Exactly solvable pieces for the mixed-spin (3/2, 1) Heisenberg model on the bond-decorated PtS net, J = (1, 1)

Spins 3/2 (A and C sites) and 1 (B sites) sit on the infinite PtS net with an extra site on every bond. Its 3D cell has twelve sites (A1, A2, B1, B2, C1 to C8), and C3(0,1,0) is C3 shifted by (0,1,0) cells. Each cell's 16 bonds form two symmetry classes:
class 1, J₁ = 1: A1–C1, A1–C2, A1–C3(0,1,0), A1–C7, A2–C4, A2–C5, A2–C6, A2–C8 (making four-arm stars)
class 2, J₂ = 1: B1–C1, B1–C3, B1–C4, B1–C5(−1,0,0), B2–C2(0,0,−1), B2–C6(−1,0,0), B2–C7(0,−1,−1), B2–C8 (making four-arm stars)
H = Σ J Sᵢ·Sⱼ counts each bond once, with ħ = 1. Bound the ground-state energy per site, e.

Decimal bounds are rounded outwards (lower ones down, upper ones up). Gaps and percentages come from the printed numbers.

Let cₖ be the mean of ⟨S·S⟩ over class k. The classes have 2/3 and 2/3 bonds per site, so e = (2/3)c₁ + (2/3)c₂. An operator inequality on a small piece, averaged over its symmetry copies, constrains c₁ and c₂ in any state. Minimizing e under such constraints gives a lower bound. A piece's sites are numbered as listed, and a sum of spins shares its letter with its quantum number.

Single bonds allow −15/4 ≤ c₁ ≤ 9/4 for spins 3/2 and 3/2 and −5/2 ≤ c₂ ≤ 3/2 for spins 1 and 3/2, so e ≥ −25/6, with the optimum c = (−15/4, −5/2).

Stars.
(a) On the four-arm star {A1, C1, C2, C7, C3(0,1,0)}, K = S₂+S₃+S₄+S₅ and T = S₁+K give S₁·K = (1/2)T(T+1) − (1/2)K(K+1) − 15/8, with minimum −21/2 at (K, T) = (6, 9/2) (next −9 at (5, 7/2), then −15/2 at (4, 5/2)). Its four bonds of class 1 give 4c₁ ≥ −21/2, which the last optimum's −15 violates.
(b) On the four-arm star {B1, C1, C3, C4, C5(−1,0,0)}, K = S₂+S₃+S₄+S₅ and T = S₁+K give S₁·K = (1/2)T(T+1) − (1/2)K(K+1) − 1, with minimum −7 at (K, T) = (6, 5) (next −6 at (5, 4), then −5 at (4, 3)). Its four bonds of class 2 give 4c₂ ≥ −7, which the last optimum's −10 violates.
By (a) and (b), e = (1/6)(4c₁) + (1/6)(4c₂) ≥ −7/4 − 7/6 = −35/12, now at c = (−21/8, −7/4).

Trial states give upper bounds.
Put C1, C2, C3, C4, C5, C6, C7 and C8 down and A1, A2, B1 and B2 up in every cell. Then 8 of 8 and 8 of 8 bonds are antiparallel, so c = (−9/4, −3/2) and e ≤ −5/2 = −2.5.
On each antiparallel bond, with i up and j down, now apply exp(−2iθ SˣᵢSʸⱼ), and write s = sin θ, u = cos θ. These gates commute, and a partner of spin S shortens a site's mean spin by u^(2S). Summing 2S over a site's partners gives m = 12 (A1, A2, B1, B2) and 5 (C1, C2, C3, C4, C5, C6, C7, C8). With g = uᵐ⁻¹, a gated bond's ⟨S·S⟩ is multiplied by gᵢgⱼ + s(gᵢ + gⱼ):
  c₁ = −(9/4)u¹⁵ − (9/4)su⁴ − (9/4)su¹¹
  c₂ = −(3/2)u¹⁵ − (3/2)su⁴ − (3/2)su¹¹
At s = 0.12, c ≈ (−2.5297, −1.6864) and e ≤ −2.8107.

Each row keeps the pieces above it, except in the last column. Gaps run from the exact fractions above to the −2.8107 of the gated state, relative to its magnitude.
pieces added | inequalities kept for these pieces (the strongest for each left side) | e ≥ | gap | e ≥ from these and single bonds
single bonds | 4 | −4.1667 | 48% | −4.1667
stars | 3 | −2.9167 | 3.8% | −2.9167
Of the inequalities kept in all rows together, one isn't printed above, as no bound in the table needs it.

So −2.9167 ≤ e ≤ −2.8107. The gated state leaves slack 0.3812 in (a) and 0.2544 in (b). Multiplied by 1/6 and 1/6, that is 60% and 40% of the gap of 0.1060. With e ≤ −2.8107, the inequalities above force −2.625 ≤ c₁ ≤ −2.466; −1.750 ≤ c₂ ≤ −1.591. Separable pairs have c₁ ≥ −9/4 and c₂ ≥ −3/2, so there are entangled bonds in classes 1 and 2.